Rotational levels of ⁹Be⁷⁵As up to J = 80

For the ⁴Σ⁻ state of ⁹Be⁷⁵As, with electron spin ignored, let ρ = r/(2.208 Å) > 0 be the scaled bond length and z = 1 − 1/ρ. At rotational quantum number J, in cm⁻¹,

H_J = 0.4298(−d²/dρ² + J(J + 1)/ρ²) + V, V = 147400z² − 185000z³ − 470000z⁴ − 603000z⁵ + 5300000z⁶.

The constant B = 0.4298 belongs to the reduced mass 8.0445 u. V was fitted to CCSD(T)/def2-TZVPP energies from 1.88 to 2.74 Å (rms error 6 cm⁻¹ about its unrounded minimum) and made to keep a single well outside that range; the rounded numbers define H_J.

Bound the lowest eigenvalue E(J) for J ≤ 80, and the rotational constant B₀ = 0.4298⟨1/ρ²⟩ of the J = 0 state. All claims are about this model, not about experiment.

Bounds, including the coefficients of linear ones, the range of B₀'s percentage change and any figure marked "at least", are rounded outwards (lower ones down, upper ones up). Gaps and percentages come from the printed numbers.

By Sturm's theorem V ≥ 76150(z − 0.0007)² − 0.08 for all z < 1. The right side is Kratzer's potential, 76150/ρ² − 152193.4/ρ + 76043.35. Its 1/ρ² term joins the centrifugal one, leaving a Coulomb problem at any J. With g = 76150/0.4298 = 177175.430 and n = ½ + √(g + (J + ½)²),

E(J) ≥ 76150·0.9993²·(1 − g/n²) − 0.08.

At J = 0, n = 421.422416 and E ≥ 180.3; at J = 80, n = 429.050674 and E ≥ 2853.9. The curve 74700(z + 0.002)² − 1, also under V and with its own g = 173801.768, gives a lower bound β on the next level when n is raised by 1.

Trial functions ρ^p exp(−bρ) have rational moments. For J = 0 take p = 580 and b = 578, so that (1160 − k)⟨zᵏ⁺¹⟩ = (4 − 2k)⟨zᵏ⟩ + k⟨zᵏ⁻¹⟩ and ⟨z⟩ = 0.00345, ⟨z²⟩ = 0.000868763, ⟨z³⟩ = 5.956×10⁻⁶, ⟨z⁴⟩ = 2.242×10⁻⁶, ⟨z⁵⟩ = 1.28×10⁻⁸ and ⟨z⁶⟩ = 9.64×10⁻⁹. The kinetic energy is 0.4298·578²/1159 = 123.891 and ⟨V⟩ = 128.056 − 1.102 − 1.054 − 0.008 + 0.051. The sum ε, rounded up below, is an upper bound, and with the variance σ² Temple's lower bound is ε − σ²/(β − ε).

J | Kratzer's bound | p | b | ε | σ² | β | Temple's bound
0 | 180.3 | 580 | 578 | 249.84 | 139 | 535.9 | 249.34
20 | 359.5 | 579.7 | 577 | 429.07 | 140 | 714.7 | 428.57
40 | 875.3 | 574.8 | 570 | 947.13 | 152 | 1229.4 | 946.58
60 | 1713.9 | 570.2 | 562 | 1796.50 | 163 | 2066.2 | 1795.88
80 | 2853.9 | 561 | 548 | 2964.57 | 187 | 3203 | 2963.78

At J = 80 the gap between the bounds, relative to the rotational energy 2715, is 4.1% with Kratzer's curve (200 ms) and 0.029% with Temple's (70 ms, given β). Mixing in the powers ρ^(p−2) to ρ^(p+2) gives [2964.4290, 2964.4304], or 5.2×10⁻⁵% (4 ms, given β, p and b), and with ρ^(p−4) to ρ^(p+4) the gap is 1.8×10⁻⁷% (6 ms). Those nine functions give 249.738597 ≤ E(0) ≤ 249.738599, 428.964851 ≤ E(20) ≤ 428.964853, 947.017805 ≤ E(40) ≤ 947.017807, 1796.375997 ≤ E(60) ≤ 1796.376000 and 2964.430228 ≤ E(80) ≤ 2964.430233.

H_J is linear in λ = J(J + 1), so E is a minimum of linear functions and concave in λ. It lies above the chord from λ = 0 to 6480, and below the line given by the J = 0 trial function, whose ⟨1/ρ²⟩ is 1156²/(1160·1159). For all 81 values of J at once,

249.738 + 0.418933λ ≤ E(J) ≤ 249.84 + 0.42721λ.

At J = 40 (λ = 1640) this reads 936.78812 ≤ E ≤ 950.4644. The chord loses 10 there, against 72 for Kratzer's curve.

B₀ is the slope at λ = 0, so it lies between the slopes of the chords on either side. The operator is just as well defined for the unphysical λ = ±¼. Thirteen functions give E ≥ 249.631782367 at λ = −¼, E ≤ 249.738598666 at 0 and E ≥ 249.845414801 at ¼, so 0.42726454 ≤ B₀ ≤ 0.42726520. Zero-point motion thus changes the rotational constant of ⁹Be⁷⁵As by −0.5900% to −0.5897%. Dunham's first-order estimate, with ω = 2√(0.4298·147400) and a₁ = −185000/147400 − 2, is B + 3B²(1 + a₁)/ω = 0.4273174, too high by at least 5.2×10⁻⁵.

Concavity also makes the rigid rotor E(0) + B₀λ an upper bound. Its certified excess, beside the usual centrifugal estimate (0.4298²/147400)λ², is:

J | excess | estimate
20 | [0.22485, 0.22514] | 0.22107
40 | [3.4346, 3.4358] | 3.3707
60 | [17.1508, 17.1533] | 16.788
80 | [53.9825, 53.9869] | 52.62

At J = 80 the estimate is too low by at least 1.3.

Gaps and ratios use the printed bounds unless stated. Intermediate decimals and uncertified values are each rounded from full precision.